Moment hierarchy for the spin-1/2 XYZ model in a field on the tetragonal lattice, J = (0.2, 1), η = 0.5, Δ = −0.3, h = 0.6

Spins 1/2 with Pauli matrices X, Y, Z sit on the infinite tetragonal lattice (square layers in a simple stack). Its 3D cell has one site (A), and A(1,0,0) is A shifted by (1,0,0) cells. Each cell's three bonds form two symmetry classes:
class 1, J₁ = 0.2: A–A(1,0,0), A–A(0,1,0) (in a layer, making sheets)
class 2, J₂ = 1: A–A(0,0,1) (between layers, making chains)
H = Σ J (XᵢXⱼ + η YᵢYⱼ + Δ ZᵢZⱼ) − h Σ Zᵢ counts each bond once, with η = 0.5, Δ = −0.3 and h = 0.6. Bound the ground-state energy per site, e.

Bounds and proved ranges are rounded outwards (lower ends down, upper ends up). Gaps and percentages come from the printed numbers.

Let x₁, x₂ be the means of ⟨XX⟩ over each class, y₁, y₂ those of ⟨YY⟩ over each class, z₁, z₂ those of ⟨ZZ⟩ over each class and m that of ⟨Z⟩ over the sites. Then e = 0.4 x₁ + x₂ + 0.2 y₁ + 0.5 y₂ − 0.12 z₁ − 0.3 z₂ − 0.6 m. Let each bond take the field (3/14)|J| from each end. One bond splits into blocks with ZZ = −1 and 1, with levels −0.24, 0.36, −0.06 ± √(0.1² + (3/35)²) in class 1; −1.2, 1.8, −0.3 ± √(0.5² + (3/7)²) in class 2. Term by term, e ≥ −2 × 0.24 − 1.2 = −1.6800.

Any state bounds e from above. These repeat a unit along the given cell vectors, perhaps with commuting or disjoint gates on top, so that interval arithmetic can evaluate them on the infinite lattice.
optimized unit | repeated by | e ≤
two unentangled spins | (1,1,0) (1,0,1) (0,1,1) | −1.4918
two spins with 6 commuting gates exp(−iθSᶻSᶻ), one a bond, in local axes | (1,1,0) (1,0,1) (0,1,1) | −1.4944
one 16-site cluster | (2,2,0) (2,−1,1) (1,−1,−2) | −1.4942
one 16-site cluster joined by one 4-site gate | (2,−1,−1) (1,2,1) (0,2,−2) | −1.4944

The matrix ⟨P†Q⟩ over any list of operators is positive semidefinite in every state. A ground state averaged over symmetries keeps its energy, so entries can be equated under translations and 16 point operations, and many vanish or coincide by spin symmetries and time reversal. Optimizing over the remaining entries, or moments, is a semidefinite program, whose dual certificate is verified in interval arithmetic. The list is centred on A, with 1 included, and reach is the sum of an operator's sites' distances from the centre, in bonds. For example, with A, A(1,0,0), A(0,0,1), A(−1,0,0) as sites 0 to 3, the matrix's real part includes
P \ Q | X₀ | X₁ | X₂ | iZ₀Y₂ | iZ₀Y₃
X₀ | 1 | x₁ | x₂ | y₂ | y₁
X₁ | x₁ | 1 | ⟨X₁X₂⟩ | 0 | 0
X₂ | x₂ | ⟨X₁X₂⟩ | 1 | −z₂ | 0
iZ₀Y₂ | y₂ | 0 | −z₂ | 1 | ⟨Y₂Y₃⟩
iZ₀Y₃ | y₁ | 0 | 0 | ⟨Y₂Y₃⟩ | 1

rung | operators added (how many) | moments | e ≥ | relative gap to −1.4944 | seconds
1 | X, Y, Z to reach 1 (21); H's own bond strings to reach 1 (18) | 33 | −1.5076 | 0.88% | <0.1
2 | X, Y, Z to reach 2 (75) | 108 | −1.5070 | 0.84% | <0.1
3 | other Pauli strings on bonds to reach 1 (36) | 156 | −1.5001 | 0.38% | 0.1
4 | products of spins two steps apart to reach 2 (297) | 922 | −1.4953 | 0.060% | 2
5 | H's own bond strings to reach 3 (108); three-spin products to reach 2 (405) | 2298 | −1.4949 | 0.033% | 15
Three-spin products live on connected triples.

Starting from rung 4's −1.4953, each group of operators is either dropped or extended by one shell, and the extensions' gains were used to choose rung 5:
operators | e ≥ if dropped | next reach (how many) | moments | e ≥ if extended
X, Y, Z | −1.4955 | 3 (189) | 1480 | −1.4952
H's own bond strings | −1.4955 | 3 (108) | 1645 | −1.4950
other Pauli strings on bonds | −1.4956 | 3 (216) | 1838 | −1.4950
products of spins two steps apart | −1.5001 | not run | – | –
three-spin products | absent | 2 (405) | 1036 | −1.4951

Rung 5 raises the −1.6800 found by hand to −1.4949, with a separate certificate that isn't printed. So −1.4949 ≤ e ≤ −1.4944. Diagonalizing 16 sites with periods (2,2,0) (2,−1,1) (1,−1,−2) gives an uncertified −1.4948. Minimizing and maximizing a mean under rung 4 and e ≤ −1.4944 bounds it too.
symmetry-averaged mean | rung 5, uncertified | best trial state | proved range
x₁ | −0.907 | −0.908 | −0.924 to −0.888
x₂ | −0.906 | −0.907 | −0.923 to −0.886
y₁ | −0.007 | −0.005 | not run
y₂ | −0.042 | −0.037 | not run
z₁ | 0.083 | 0.084 | not run
z₂ | 0.051 | 0.055 | not run
m | 0.297 | 0.298 | 0.267 to 0.328
XX on A–A(1,1,0) (2 steps) | 0.908 | not run | 0.888 to 0.925
XX on A–A(1,0,1) (2 steps) | 0.908 | not run | 0.888 to 0.924
XX on A–A(1,1,1) (3 steps) | −0.908 | not run | −0.926 to −0.888
XX on A–A(2,1,0) (3 steps) | −0.909 | not run | not run
XX on A–A(2,1,1) (4 steps) | 0.908 | not run | not run

At other values of h, rung 4 and a state with commuting gates, its repeating unit and angles chosen afresh for each row, give these bounds, beside some of the rung's uncertified means:
h | e ≥ | e ≤ | relative gap | m | XX on A–A(1,1,0)
0 | −1.4071 | −1.4058 | 0.092% | 0.00 | 0.99
0.2 | −1.4168 | −1.4156 | 0.085% | 0.10 | 0.98
0.4 | −1.4460 | −1.4450 | 0.069% | 0.20 | 0.96
0.8 | −1.5651 | −1.5642 | 0.058% | 0.40 | 0.84
1 | −1.6555 | −1.6551 | 0.024% | 0.50 | 0.74
1.4 | −1.9090 | −1.9035 | 0.29% | 0.76 | 0.42